The saturation field of the Hubbard model on the stub chain

Spin-½ electrons move on an infinite one-dimensional lattice with sites A, B and C in each cell. Each cell's bonds, with the far end's cell offset in brackets, are of two types:
  α (backbone): A–B, B–A(1)
  β (stubs): A–C
Coordination numbers are 3 for A, 2 for B, and 1 for C.

  H = −Σ_bonds t T_ij + Σ_sites U d_i,

with T_ij = Σ_σ (c†_iσ c_jσ + h.c.), n_i = n_i↑ + n_i↓ and d_i = n_i↑ n_i↓. Here t = 1 and U = 2. There is n = 1 electron per site. A field adds −ω times the total Sᶻ. What is the least ω = ω_c at which the state with all spins up is a ground state?

Bounds are rounded outwards (lower ones down, upper ones up), and Lanczos's values of Δ up; a tiny safety margin can shift even round values. Percentages come from the printed bounds.

A lower bound on ω_c. The polarized state cannot hop, and is an eigenstate of H with energy 0 per site. If one flipped spin changes H by Δ, a dilute gas of them wins for ω < −Δ. Apply 4 S⁻_A − 3 S⁻_B − S⁻_C, summed over the cells R with phase exp(ikR) at k = 0. Lanczos's recursion from this state has the diagonal elements 0, 2, 17680/8843, ≈2.0042, ≈2.0013 and squared couplings 123/13, 8843/1599, ≈4.3102, ≈6.4286. Numbers marked ≈ are rounded from exact fractions, which the later steps use. Two vectors give Δ = 1 − √(1 + 123/13) ≤ −2.2344, and further ones −2.6925, −2.7986 and −2.8479.
A larger basis has every configuration, up to translation, that H reaches in a few steps from a flip within one site. With 107 of them, the lowest Δ is about −2.871 at k = 0, −2.843 at π/6, −2.763 at π/3, −2.633 at π/2, −2.464 at 2π/3, −2.279 at 5π/6 and −2.171 at π. At k = 0 the proved bounds are:
steps | configurations | ω_c is at least
1 | 9 | 2.2348
2 | 17 | 2.6929
3 | 25 | 2.8071
4 | 35 | 2.8497
6 | 53 | 2.8676
9 | 79 | 2.8705
12 | 107 | 2.8707
The flip can also fall apart. A hole at k = 0 changes H by at most −2.2360, and a distant down electron at k = 0 by at most −0.2360, so ω_c ≥ 2.472, which is no better.

An upper bound. Spread the terms of one cell of H − ωSᶻ − μ Σ n_i over equivalent places in a cluster operator h, or in several (I, II, …). The whole is then a positive sum of symmetric copies of these, so if all spins up is lowest in each, it is an exact ground state. The table has the least ω for which this was proved, with each type of term's total shared equally and with the shares optimized. In equal sharing, each of several clusters counts once for every symmetric copy that it has per cell. Sites are named by position, so B1 is site B of cell 1.
row | sites | bonds | equal weights | optimized | excess over 2.8707 | seconds
(a) | A0 C0; A0 B0 | 1β; 1α | 4.001 | 3.533 | 23% | <0.1
(b) | A0 B0 C0 | 1α 1β | 3.459 | 3.459 | 20% | <0.1
(c) | B0 A1 B1 C1 | 2α 1β | 3.237 | 3.237 | 13% | <0.1
(d) | A0 B0 C0 A1 C1 | 2α 2β | 3.186 | 3.186 | 11% | 0.1
(e) | A0 B0 A1 B1 C1 | 3α 1β | 3.754 | 3.080 | 7.3% | 0.3
(f) | A0 B0 C0 A1 B1 C1 | 3α 2β | 3.448 | 3.068 | 6.9% | 0.9
(g) | A0 B0 A1 B1 C1 A2 | 4α 1β | 4.005 | 3.007 | 4.7% | 0.7
(h) | B0 A1 B1 C1 A2 B2 C2 | 4α 2β | 3.305 | 3.006 | 4.7% | 2

Row (a), with sites numbered from 1 as listed, has bonds β 12 in I and α 12 in II. At ω = 3.54 and μ = 1, take
  h on I = −T_12 − 0.058 d_1 + 2 d_2 + 0.029 n_1 − n_2 − 0.783 Sᶻ_1 − 3.54 Sᶻ_2.
  h on II = −2 T_12 + 2.058 d_1 + 2 d_2 − 1.029 n_1 − n_2 − 2.757 Sᶻ_1 − 3.54 Sᶻ_2.
All spins up has −3.1325 and −5.1775. With Sᶻ lower by ½, 1, 3/2, … the lowest levels exceed that by about 0.001, 0.003, 2.71, 4.32 on I; 0.58, 0.006, 3.73, 6.30 on II. So ω_c ≤ 3.54. The table's 3.533 has a separate certificate, not shown, with less rounded coefficients.

Row (b) has bonds α 12, β 13. At ω = 3.46 and μ = 0.507, take
  h = −2 T_12 − T_13 + 2 d_1 + 2 d_2 + 2 d_3 − 0.507 n_1 − 0.507 n_2 − 0.507 n_3 − 3.46 Sᶻ_1 − 3.46 Sᶻ_2 − 3.46 Sᶻ_3.
All spins up has −6.711. The levels exceed that by about 0.0009, 0.001, 1.92, 3.46, 6.92, 10.38. So ω_c ≤ 3.46. The table's 3.459 has a separate certificate.

Row (e) has bonds α 12 23 34, β 35. At ω = 3.08 and μ = 1, take
  h = −0.298 T_12 − 1.007 T_23 − 0.695 T_34 − T_35 − 0.195 d_1 + 2.195 d_3 + 1.455 d_2 + 0.545 d_4 + 2 d_5 + 0.098 n_1 − 1.098 n_3 − 0.727 n_2 − 0.273 n_4 − n_5 − 0.367 Sᶻ_1 − 2.713 Sᶻ_3 − 2.013 Sᶻ_2 − 1.067 Sᶻ_4 − 3.08 Sᶻ_5.
All spins up has −7.62. The levels exceed that by about 0.00009, 0.0005, 0.13, 0.36, 1.26, 1.83, 3.57, 4.47, 7.32, 9.24. So ω_c ≤ 3.08.

Row (g) has bonds α 12 23 34 46, β 35. At ω = 3.01 and μ = 1, take
  h = −0.57(T_12 + T_46)/2 − 1.43(T_23 + T_34)/2 − T_35 + 0.117(d_1 + d_6)/2 + 1.883 d_3 + 2(d_2 + d_4)/2 + 2 d_5 − 0.059(n_1 + n_6)/2 − 0.941 n_3 − (n_2 + n_4)/2 − n_5 − 0.672(Sᶻ_1 + Sᶻ_6)/2 − 2.338 Sᶻ_3 − 3.01(Sᶻ_2 + Sᶻ_4)/2 − 3.01 Sᶻ_5.
All spins up has −7.515. The levels exceed that by about 0.06, 0.001, 0.11, 0.18, 0.48, 0.67, 1.71, 2.35, 3.81, 4.67, 7.29, 9.03. So ω_c ≤ 3.01. The table's 3.007 has a separate certificate.

Row (h) is best, and equal weights reach only 3.186. Result: 2.8707 ≤ ω_c ≤ 3.006. So no larger complex can lie more than 0.1353 per flip below the best of the trial states. The upper bound comes from row (h), by a separate certificate that is not shown.